Rabi model with a Stark term: which of two sectors lies lower

A doublet (σz = ±1, σ₊ = σ₋† = |↑⟩⟨↓|) couples to an untruncated oscillator a. In units of a's quantum,
H = a†a + σz + 0.25σz a†a + (a + a†)(σ₊ + σ₋).
E₁ is the lowest energy among the states that H connects to |0,↓⟩ (no quanta), and E₂ the same for |0,↑⟩. Enclose E₂ − E₁.

Bounds are rounded outwards (lower ones down, upper ones up), and pivots are rounded down. Gaps come from the printed numbers.

First sector. aσ₊ annihilates |0,↓⟩, and a†σ₊ and a†σ₋ alternately generate |0,↓⟩, |1,↑⟩, |2,↓⟩, |3,↑⟩, |4,↓⟩, …. In this chain d(n) = ⟨n|H|n⟩ and β(n) = ⟨n−1|H|n⟩², counting sites from 0.
|2j,↓⟩: d(2j) = 2j − 1 − 0.25(2j) = 1.5j − 1, β(2j) = 2j.
|2j+1,↑⟩: d(2j+1) = (2j+1) + 1 + 0.25(2j+1) = 2.5j + 2.25, β(2j+1) = 2j+1.
Thus d = −1, 2.25, 0.5, 4.75, 2, 7.25, 3.5, 9.75, … and β = 0, 1, 2, 3, 4, 5, 6, 7, ….

Second sector. aσ₋ annihilates |0,↑⟩, and a†σ₋ and a†σ₊ alternately generate |0,↑⟩, |1,↓⟩, |2,↑⟩, |3,↓⟩, |4,↑⟩, ….
|2j,↑⟩: d(2j) = 2j + 1 + 0.25(2j) = 2.5j + 1, β(2j) = 2j.
|2j+1,↓⟩: d(2j+1) = (2j+1) − 1 − 0.25(2j+1) = 1.5j − 0.25, β(2j+1) = 2j+1.
Thus d = 1, −0.25, 3.5, 1.25, 6, 2.75, 8.5, 4.25, … and β = 0, 1, 2, 3, 4, 5, 6, 7, ….

In the first sector, ψ = (50, −23, 24, −9, 6, −2) has Σψ² = 3726 and Σdψ² = −2500 + 1190.25 + 288 + 384.75 + 72 + 29 = −536, and the links subtract 2(1150√1 + 552√2 + 216√3 + 54√4 + 12√5) ≥ 4879.2, so ⟨H⟩ ≤ (−536 − 4879.2)/3726 ≤ −1.453. For any weight q > 0, a link can lower the energy by at most qψ(n)² + (β/q)ψ(n−1)², by a completed square. So H ≥ diag R, with R(n) = d(n) − q(n) − β(n+1)/q(n+1) and q(0) = 0. In the second sector, q(2j) = 2j and q(2j+1) = 0.5(2j+1) give
R(2j) = 2.5j + 1 − 2j − 2 = 0.5j − 1,
R(2j+1) = 1.5j − 0.25 − 0.5(2j+1) − 1 = 0.5j − 1.75.
Beyond site 6, R(n) ≥ R(7) = −0.25 ≥ x = −1.309, so there the pivots of H − x, eliminated inwards by p(n) = d(n) − x − β(n+1)/p(n+1), are at least q(n). From q(7) = 3.5, rounding down:
p(6): 9.809 − 7/3.5 → 7.809
p(5): 4.059 − 6/7.809 → 3.29
p(4): 7.309 − 5/3.29 → 5.789
p(3): 2.559 − 4/5.789 → 1.868
p(2): 4.809 − 3/1.868 → 3.203
p(1): 1.059 − 2/3.203 → 0.434
p(0): 2.309 − 1/0.434 → 0.004
All are positive, so E₂ ≥ −1.309 > −1.453 ≥ E₁.

Conversely, for E₂, ψ = (22, −50, 22, −20, 7, −5, 1) has Σψ² = 3943 and Σdψ² = 484 − 625 + 1694 + 500 + 294 + 68.75 + 8.5 = 2424.25, and the links subtract 2(1100√1 + 1100√2 + 440√3 + 140√4 + 35√5 + 5√6) ≥ 7576.4, so ⟨H⟩ ≤ (2424.25 − 7576.4)/3943 ≤ −1.306. For E₁, q(2j) = 0.5(2j) and q(2j+1) = 2j+1 give
R(2j) = 1.5j − 1 − 0.5(2j) − 1 = 0.5j − 2,
R(2j+1) = 2.5j + 2.25 − (2j+1) − 2 = 0.5j − 0.75.
Beyond site 5, R(n) ≥ R(6) = −0.5 ≥ x = −1.457, and from q(6) = 3:
p(5): 8.707 − 6/3 → 6.707
p(4): 3.457 − 5/6.707 → 2.711
p(3): 6.207 − 4/2.711 → 4.731
p(2): 1.957 − 3/4.731 → 1.322
p(1): 3.707 − 2/1.322 → 2.194
p(0): 0.457 − 1/2.194 → 0.001
Hence 0.144 ≤ E₂ − E₁ ≤ −1.306 + 1.457 = 0.151.

With more digits, and the two gaps' sum relative to the splitting of about 0.148:
last site kept | E₁ | E₂ | both gaps/splitting | decided | time
1 | [−1.56, −1.28] | [−1.64, −0.80] | 7.6 | no | 5 ms
2 | [−1.54, −1.38] | [−1.37, −1.14] | 2.6 | yes | 6 ms
4 | [−1.4595, −1.4497] | [−1.315, −1.293] | 0.21 | yes | 6 ms
7 | [−1.455356, −1.455309] | [−1.30780, −1.30766] | 0.0013 | yes | 7 ms
9 | [−1.45533960, −1.45533891] | [−1.3077525, −1.3077504] | 1.9e-5 | yes | 7 ms
So 0.1475864 ≤ E₂ − E₁ ≤ 0.1475892 from the last row, against 0.75 without the coupling. The last row's upper states have ⟨a†a⟩ ≈ 0.569 and ⟨σz⟩ ≈ −0.678, against ⟨a†a⟩ ≈ 1.28 and ⟨σz⟩ ≈ −0.489 (uncertified).

With the couplings scaled by λ:
λ | E₂ − E₁
0.25 | [0.688, 0.689]
0.5 | [0.533, 0.534]
0.75 | [0.333, 0.334]
1 | [0.147, 0.148]
1.25 | [0.0393, 0.0394]
1.5 | [0.00621, 0.00622]
2 | [−0.0000247, −0.0000246]
Both levels are continuous in λ, so they cross between λ = 1.5 and 2.